Casimir inequalities for the spin-(5/2, 1) Heisenberg bond-alternating chain

Each cell n ∈ ℤ has spins aₙ and bₙ of lengths 5/2 and 1 (ħ = 1), and

H = Σₙ [2 aₙ·bₙ + bₙ·aₙ₊₁].

Bound the ground-state energy per cell, e, in exact rationals by adding angular momenta.

Bounds and percentage ranges are rounded outwards (lower ends down, upper ends up), but a fraction's decimal after ≈ is rounded to the nearest. The gap and percentages come from the printed bounds.

Averaged over n, let x = ⟨aₙ·bₙ⟩ and y = ⟨bₙ·aₙ₊₁⟩, so that e = 2x + y. A block here is two groups of spins, with one coupling inside each and one between them. The pairs in a group of total length A add up to [A(A + 1) − Σs(s + 1)]/2, and groups of lengths A ≥ B have a scalar product in [−B(A + 1), AB]. A block's lowest level is a linear inequality on the means, and a linear program combines these.

Single bonds give x ≥ −7/2 and y ≥ −7/2, so e ≥ −7 − 7/2 = −21/2 = −10.5.

Blocks of three spins:
- b₁·(a₁ + a₂) ≥ −1×(5 + 1), so x + y ≥ −6 (the last optimum had −7).
Then e = x + (x + y) ≥ −7/2 − 6 = −19/2 = −9.5. An optimal point is x = −7/2, y = −5/2. Such blocks of four, five or six gain nothing in x and y alone.

All two-group blocks of up to six among seven consecutive spins (ordered a₁, b₁, a₂, …), with 12 unknowns, stay at −19/2.

From above, take products of blocks in which two groups at full length are coupled to their least total spin. The projection theorem gives the moments, and a bond between blocks has their product. Periods of 1, 2, 3 and 4 cells were searched.
- Single spins, repeated every cell: point a₁ up and b₁ down. Then x = −5/2 and y = −5/2, so e ≤ −15/2 = −7.5.
- Pairs, repeated every cell: couple a₁ with b₁ to total spin 3/2, pointing up, so that ⟨a₁·b₁⟩ = −7/2, ⟨aᶻ₁⟩ = 21/10 and ⟨bᶻ₁⟩ = −3/5. Then x = −7/2 and y = −63/50, so e ≤ −413/50 = −8.26.
- Up to five spins, repeated every two cells: couple a₁ + a₂ (spin 5) with b₁ + b₂ (spin 2) to total spin 3, pointing up, so that, for example, ⟨a₁·b₁⟩ = −3, ⟨aᶻ₁⟩ = 9/4 and ⟨bᶻ₁⟩ = −3/4. Then x = −3 and y = (−3 − 27/16)/2 = −75/32, so e ≤ −267/32 ≈ −8.3438.

Numerically, locally translation-invariant density matrices on 6 spins certify e ≥ −9.060 (2 s for the best cluster tried), and a matrix-product state of bond dimension 32 certifies e ≤ −9.043 (0.8 s). The gap between the rational bounds −19/2 and −267/32 is 1.156, about 13% of |e| ≈ 9.043. By the numerical bounds, the rational lower bound's own error is 38 to 40% of that gap.

The matrix-product state has x = −3.247 and y = −2.549 (uncertified). Its excess over −19/2 is the sum of each inequality's slack times its multiplier:

inequality | slack | multiplier | product
x ≥ −7/2 | 0.253 | 1 | 0.253
x + y ≥ −6 | 0.204 | 1 | 0.204

These products, from the rounded means, add up to 0.457.

With coupling J on the y bonds, e = 2x + Jy. The inequalities above give:

J | optimal x, y | e ≥
0 to 2 | −7/2, −5/2 | −7 − (5/2)J
2 to 8 | −5/2, −7/2 | −5 − (7/2)J